Do the charges −1, −1.1 and 1.1 bind at masses 1, 2/3 and 1/2?

In the 3D continuum (ħ = 1), three particles with masses 1, 2/3 and 1/2 and charges −1, −1.1 and 1.1 have
H = p₁²/2 + 3p₂²/4 + p₃² + 1.1/r₁₂ − 1.1/r₁₃ − 1.21/r₂₃.
E is the bottom of the spectrum at zero total momentum.

Final and intermediate bounds are rounded outwards (lower ones down, upper ones up), with their coefficients rounded in the safe direction. Percentages come from the printed numbers.

1. The threshold. The atom 13 has reduced mass 1/3 and energy −121/600 and the atom 23 has reduced mass 2/7 and energy −14641/70000, so binding means E < −14641/70000 ≈ −0.20916.

2. One exponential. Any state's mean energy bounds E from above. Put r₁₂ = x + y, r₁₃ = x + z, r₂₃ = y + z, with volume r₁₂r₁₃r₂₃ dx dy dz. For the weight exp(−αx − βy − γz), let Π = αβγ. In units of 1/Π³, the overlap (the integral of 1) is 2(α + β + γ)(αβ + αγ + βγ) − 4Π, and the integral of 1/r₁₂ is 2α²β² + (α + β + γ)Π. By parts, ψ = e^(−F) has ⟨p²⟩ = ⟨∇²F⟩/2. Between two exponentials with exponents a, b and a′, b′ at a particle, its p² gives (a + b)(a′ + b′) − (ab′ + a′b)(1 − cos θ), with θ the angle there, and the integral of 1 − cos θ₁ is 4α²(β + γ). Take ψ = exp(−r₁₃/2 − 13r₂₃/2).
ψ² has (α, β, γ) = (1, 13, 14), Π = 182 and overlap 2·28·209 − 4·182 = 10976. 1/r₁₂ gives 2·13² + 5096 = 5434, 1/r₁₃ gives 2·14² + 5096 = 5488 and 1/r₂₃ gives 2·182² + 5096 = 71344.
Then p₁² gives (1/2)·5488 = 2744, p₂² gives (13/2)·71344 = 463736 and p₃² gives (1/2)·5488 + (13/2)·71344 = 466480. The kinetic energy is (1/2)·2744 + (3/4)·463736 + 466480 = 815654 and the net attraction is −1.1·5434 + 1.1·5488 + 1.21·71344 = 86385.64.
Multiplying the exponents by λ gives ⟨H⟩ ≤ 74.3125λ² − 7.87041λ. At λ ≈ 0.05295, E ≤ −7.87041²/(4·74.3125) ≤ −0.20838. That is 0.37% above −14641/70000.

3. Two exponentials. Take ψ = φ + 0.9χ, with φ = exp(−3r₁₃ − r₂₃) and χ = exp(−r₁₃ − 3r₂₃).
φ² has (α, β, γ) = (6, 2, 8), Π = 96 and overlap 2·16·76 − 4·96 = 2048. 1/r₁₂ gives 2·12² + 1536 = 1824, 1/r₁₃ gives 2·48² + 1536 = 6144 and 1/r₂₃ gives 2·16² + 1536 = 2048.
Then p₁² gives 3·6144 = 18432, p₂² gives 2048 and p₃² gives 3·6144 + 2048 = 20480. The kinetic energy is (1/2)·18432 + (3/4)·2048 + 20480 = 31232 and the net attraction is −1.1·1824 + 1.1·6144 + 1.21·2048 = 7230.08.
φχ has (α, β, γ) = (4, 4, 8), Π = 128 and overlap 2·16·80 − 4·128 = 2048. 1/r₁₂ gives 2·16² + 2048 = 2560, 1/r₁₃ gives 2·32² + 2048 = 4096 and 1/r₂₃ gives 2·32² + 2048 = 4096. The three 1 − cos θ give 768, 768 and 2048.
Then p₁² gives 3·2048 = 6144, p₂² gives 3·2048 = 6144 and p₃² gives 16·2048 − 10·2048 = 12288. The kinetic energy is (1/2)·6144 + (3/4)·6144 + 12288 = 19968 and the net attraction is −1.1·2560 + 1.1·4096 + 1.21·4096 = 6645.76.
χ² has (α, β, γ) = (2, 6, 8), Π = 96 and overlap 2·16·76 − 4·96 = 2048. 1/r₁₂ gives 2·12² + 1536 = 1824, 1/r₁₃ gives 2·16² + 1536 = 2048 and 1/r₂₃ gives 2·48² + 1536 = 6144.
Then p₁² gives 2048, p₂² gives 3·6144 = 18432 and p₃² gives 2048 + 3·6144 = 20480. The kinetic energy is (1/2)·2048 + (3/4)·18432 + 20480 = 35328 and the net attraction is −1.1·1824 + 1.1·2048 + 1.21·6144 = 7680.64.
Relative to φ², the other two have the weights 1.8·(3/4)³ = 0.759375 and 0.81·1³ = 0.81. The sums are about 5262.08 for the norm, 75010.88 for the kinetic energy and 18498.02 for the attraction.
Multiplying the exponents by λ gives ⟨H⟩ ≤ 14.2550λ² − 3.51534λ. At λ ≈ 0.1233, E ≤ −3.51534²/(4·14.2550) ≤ −0.21672.

Result: E ≤ −0.21672. The system is bound by at least 0.21672 − 14641/70000 ≥ 0.00756, or about 3.6% of the atom's binding energy, which step 2's state missed. A large basis gives −0.22304 (uncertified), so the proof finds about 54% of the binding.
Step 3's state has ⟨1/r₁₂⟩ ≤ 0.123, ⟨1/r₁₃⟩ ≈ 0.256 and ⟨1/r₂₃⟩ ≈ 0.237. So it stays below −14641/70000 while the coefficient of 1/r₁₂ is under 1.1 + 0.00756/0.123 ≥ 1.161.

Second case. Three particles with masses 1, 2/3 and 1/2 and charges −1, −1 and 1.2 have
H = p₁²/2 + 3p₂²/4 + p₃² + 1/r₁₂ − 1.2/r₁₃ − 1.2/r₂₃.

1. The threshold. The atom 13 has reduced mass 1/3 and energy −0.24 and the atom 23 has reduced mass 2/7 and energy −36/175, so binding means E < −0.24. Far away, particle 2 feels −1/(5r), which guarantees some binding but not how much.

2. One exponential. Take ψ = exp(−13r₁₃/2 − 5r₂₃/2).
ψ² has (α, β, γ) = (13, 5, 18), Π = 1170 and overlap 2·36·389 − 4·1170 = 23328. 1/r₁₂ gives 2·65² + 42120 = 50570, 1/r₁₃ gives 2·234² + 42120 = 151632 and 1/r₂₃ gives 2·90² + 42120 = 58320.
Then p₁² gives (13/2)·151632 = 985608, p₂² gives (5/2)·58320 = 145800 and p₃² gives (13/2)·151632 + (5/2)·58320 = 1131408. The kinetic energy is (1/2)·985608 + (3/4)·145800 + 1131408 = 1733562 and the net attraction is −50570 + 1.2·151632 + 1.2·58320 = 201372.4.
Multiplying the exponents by λ gives ⟨H⟩ ≤ 74.3125λ² − 8.63221λ. At λ ≈ 0.05808, E ≤ −8.63221²/(4·74.3125) ≤ −0.25068. That is 4.45% below −0.24.

3. Two exponentials. Take ψ = φ + χ, with φ = exp(−5r₁₃ − 10r₂₃) and χ = exp(−r₁₂ − 10r₁₃ − 2r₂₃).
φ² has (α, β, γ) = (10, 20, 30), Π = 6000 and overlap 2·60·1100 − 4·6000 = 108000. 1/r₁₂ gives 2·200² + 360000 = 440000, 1/r₁₃ gives 2·300² + 360000 = 540000 and 1/r₂₃ gives 2·600² + 360000 = 1080000.
Then p₁² gives 5·540000 = 2700000, p₂² gives 10·1080000 = 10800000 and p₃² gives 5·540000 + 10·1080000 = 13500000. The kinetic energy is (1/2)·2700000 + (3/4)·10800000 + 13500000 = 22950000 and the net attraction is −440000 + 1.2·540000 + 1.2·1080000 = 1504000.
φχ has (α, β, γ) = (16, 13, 27), Π = 5616 and overlap 2·56·991 − 4·5616 = 88528. 1/r₁₂ gives 2·208² + 314496 = 401024, 1/r₁₃ gives 2·432² + 314496 = 687744 and 1/r₂₃ gives 2·351² + 314496 = 560898. The three 1 − cos θ give 40960, 29068 and 84564.
Then p₁² gives 55·88528 − 5·40960 = 4664240, p₂² gives 30·88528 − 10·29068 = 2365160 and p₃² gives 180·88528 − 110·84564 = 6633000. The kinetic energy is (1/2)·4664240 + (3/4)·2365160 + 6633000 = 10738990 and the net attraction is −401024 + 1.2·687744 + 1.2·560898 = 1097346.4.
χ² has (α, β, γ) = (22, 6, 24), Π = 3168 and overlap 2·52·804 − 4·3168 = 70944. 1/r₁₂ gives 2·132² + 164736 = 199584, 1/r₁₃ gives 2·528² + 164736 = 722304 and 1/r₂₃ gives 2·144² + 164736 = 206208.
Then p₁² gives 199584 + 10·722304 = 7422624, p₂² gives 199584 + 2·206208 = 612000 and p₃² gives 10·722304 + 2·206208 = 7635456. The kinetic energy is (1/2)·7422624 + (3/4)·612000 + 7635456 = 11805768 and the net attraction is −199584 + 1.2·722304 + 1.2·206208 = 914630.4.
Relative to φ², the other two have the weights 2·(125/117)³ ≈ 2.4389475 and (125/66)³ ≈ 6.7935728. The sums are about 805878.4 for the norm, 129345200 for the kinetic energy and 10393980 for the attraction.
Multiplying the exponents by λ gives ⟨H⟩ ≤ 160.503λ² − 12.8977λ. At λ ≈ 0.04018, E ≤ −12.8977²/(4·160.503) ≤ −0.25910.

Result: E ≤ −0.25910. The system is bound by at least 0.25910 − 0.24 = 0.0191, or about 8.0% of the atom's binding energy. A large basis gives −0.26511 (uncertified), so the proof finds about 76% of the binding.
Step 3's state has ⟨1/r₁₂⟩ ≤ 0.139, ⟨1/r₁₃⟩ ≈ 0.355 and ⟨1/r₂₃⟩ ≈ 0.192. So it stays below −0.24 while the coefficient of 1/r₁₂ is under 1 + 0.0191/0.139 ≥ 1.13.